Weighted clusters for the spin-1 bilinear-biquadratic model on the bond-decorated honeycomb lattice, J = −1, b = 2

Spins 1 sit on the infinite honeycomb lattice with an extra site on every bond. Its 2D cell has five sites (A1, A2, B1 to B3), and B2(−1,0) is B2 shifted by (−1,0) cells. Each cell's six bonds are equivalent, with J = −1: A1–B1, A1–B2(−1,0), A1–B3(0,−1), A2–B1, A2–B2, A2–B3.
H = Σ J [Sᵢ·Sⱼ + b (Sᵢ·Sⱼ)²] counts each bond once, with b = 2 and ħ = 1. Bound the ground-state energy per site, e.

Bounds are rounded outwards (lower ones down, upper ones up), and a tiny safety margin can shift even round values. Unless stated otherwise, gaps and percentages come from the printed numbers.

Let c be the mean of ⟨S·S⟩ over the bonds and q that of ⟨(S·S)²⟩ over the bonds. Then e = −1.2 c − 2.4 q. One bond has S·S = −2, −1, 1 at total spin 0, 1, 2, with levels −6, −1, −3. Term by term, e ≥ −(6/5) × 6 = −7.2000.

Any state bounds e from above. These repeat a unit along the given cell vectors, perhaps with commuting or disjoint gates on top, so that interval arithmetic can evaluate them on the infinite lattice.
optimized unit | repeated by | e ≤
five unentangled spins | (1,0) (0,1) | −4.8 + 10⁻⁶
two 10-site clusters | (2,0) (0,2) | −5.1389
two 10-site clusters joined by six 3-site gates | (2,0) (0,2) | −5.2321

For Anderson's cluster bound, spread one cell's total couplings, −6 for c and −12 for q, over the matching terms in a cluster, to make an operator W. Averaged over its symmetry copies, ⟨W⟩ = 5e in the ground state, so e ≥ λ/5 for its lowest eigenvalue λ. The weights can be tuned, and other terms added with weights that cancel over equivalent places, since neither changes that average. These are six of 14 clusters tried with tuned weights, each the best trade-off of bound and simplicity in its size range, except IV, picked as a weaker contrast:
I, A1 with its three neighbours: A1, B1, B2(−1,0), B3(0,−1)
II, A1 with its three neighbours and one further site: A1, B1, A2, B2(−1,0), B3(0,−1)
III, B1 with its two neighbours and four further sites: B1, A1, A2, B2, B3, B2(−1,0), B3(0,−1)
IV, A1 with its three neighbours and three further sites: A1, B1, B2(−1,0), B3(0,−1), A2, A2(−1,0), A2(0,−1)
V, A1 with its three neighbours and four further sites: A1, B1, B2(−1,0), B3(0,−1), A2(−1,0), A2(0,−1), B1(−1,0), B1(0,−1)
VI, A1 with its three neighbours and six further sites: A1, B1, B2(−1,0), B3(0,−1), A2(−1,0), A2(0,−1), B1(−1,0), B1(0,−1), B2(0,−1), B3(−1,0)

The table has certified lower bounds on e, with the number of free weights in brackets. The gap is from a row's best bound to the best trial state's energy, relative to 2.0321, that state's depth below the infinite-temperature energy −3.2.
cluster | sites | bonds | equal weights | tuned weights | added pair terms | added four-site terms | gap | seconds
I | 4 | 3 | −5.6001 | none free | none free | none free | 18% | <0.1
II | 5 | 4 | −5.6433 | −5.4677 (4) | −5.4599 (6) | −5.4599 (7) | 11% | 0.1
III | 7 | 6 | −5.4377 | −5.3937 (2) | −5.3728 (4) | −5.3728 (5) | 6.9% | 0.3
IV | 7 | 6 | −5.6727 | −5.4105 (2) | none free | none free | 8.8% | 0.2
V | 8 | 7 | −5.6032 | −5.4266 (6) | −5.3757 (14) | −5.3744 (29) | 7.0% | 6
VI | 10 | 9 | −5.4305 | −5.3613 (8) | −5.3283 (26) | not run | 4.7% | 32
On VI, tuned weights close 35% of the gap from −5.4305 and added pair terms 17%.

Number the sites of III from 1 to 7. Each row's terms share its weight evenly.
for | terms | equal weight | mean in a ground state of that W | tuned weight
c | 1–2, 1–3 | −2 | −0.467 | −5.1
c | 2–6, 2–7, 3–4, 3–5 | −4 | −0.764 | −0.9
q | 1–2, 1–3 | −4 | 2.349 | −7.6
q | 2–6, 2–7, 3–4, 3–5 | −8 | 2.723 | −4.4
Equal weights let q be 2.349 on 1–2 but 2.723 on the equivalent 2–6. Tuning gives these two terms the weights −3.8 and −1.1, and both means become 2.573 in a mixture of the tuned W's lowest states. For total Sᶻ = 0, 1, 2, 3, 4, W's lowest levels are −26.9684, −26.9684, −26.4419, −26.4419, −23.4794, and no other sector goes below the least of them. With these rounded weights, interval Cholesky factorization proves W ≥ −26.9685, so e ≥ −5.3937.

That optimum still tells apart operators that the lattice makes equivalent. Added terms equalize the sets (a) and (b) in turn.
set | added terms | mean just before its turn | weight
(a) | (S·S)² on 1–4, 1–5, 1–6, 1–7 | 2.088 | −2.1
(a) | (S·S)² on 4–5, 6–7 | 2.188 | 2.1
(b) | S·S on 1–4, 1–5, 1–6, 1–7 | −0.155 | −1.7
(b) | S·S on 4–5, 6–7 | −0.093 | 1.7
The four earlier weights are now −2.9, −3.1, −5.8, −6.2. With this rounding, W ≥ −26.8733, so e ≥ −5.3747, a gain of 0.019. With unrounded weights, the two steps bring 17% and 83% of the gain. The table's −5.3728 comes from a separate certificate, with the weights tuned to seven decimals.

The best lower bound is the table's entry for VI with added pair terms, whose certificate isn't printed. So −5.3283 ≤ e ≤ −5.2321, which is 0.4321 to 0.5283 below the unentangled state's −4.8. Diagonalizing 10 sites with periods (1,0) (1,−2) gives an uncertified −5.3730, which the lower bound rules out for the infinite lattice.
uncertified mean | optimum of cluster VI | best trial state | difference × coefficient in e
c | −0.6261 | −0.5999 | −0.0314
q | 2.5331 | 2.4800 | 0.1274
The last column adds up to 0.0960, which differs from cluster VI's gap of 0.0962 owing to rounding.

Retuning cluster III, without added terms, at other values of b gives these bounds, beside its uncertified means:
b | e ≥ | c | q
0.5 | −1.8001 | 1.00 | 1.00
1 | −2.4001 | 0.26 | 1.74
1.5 | −3.8629 | −0.56 | 2.52
2.5 | −6.9443 | −0.70 | 2.59
3 | −8.5034 | −0.72 | 2.60
4 | −11.6330 | −0.75 | 2.61
Used as a trial state at another b, the original ground state has energy e + (−1.2 q)(b − 2), which can't be below that row's bound. Since e ≤ −5.2321, b = 4 gives q ≤ (−11.6330 + 5.2321)/(−2.4) ≤ 2.668 and b = 1 gives q ≥ (−2.4001 + 5.2321)/1.2 ≥ 2.360.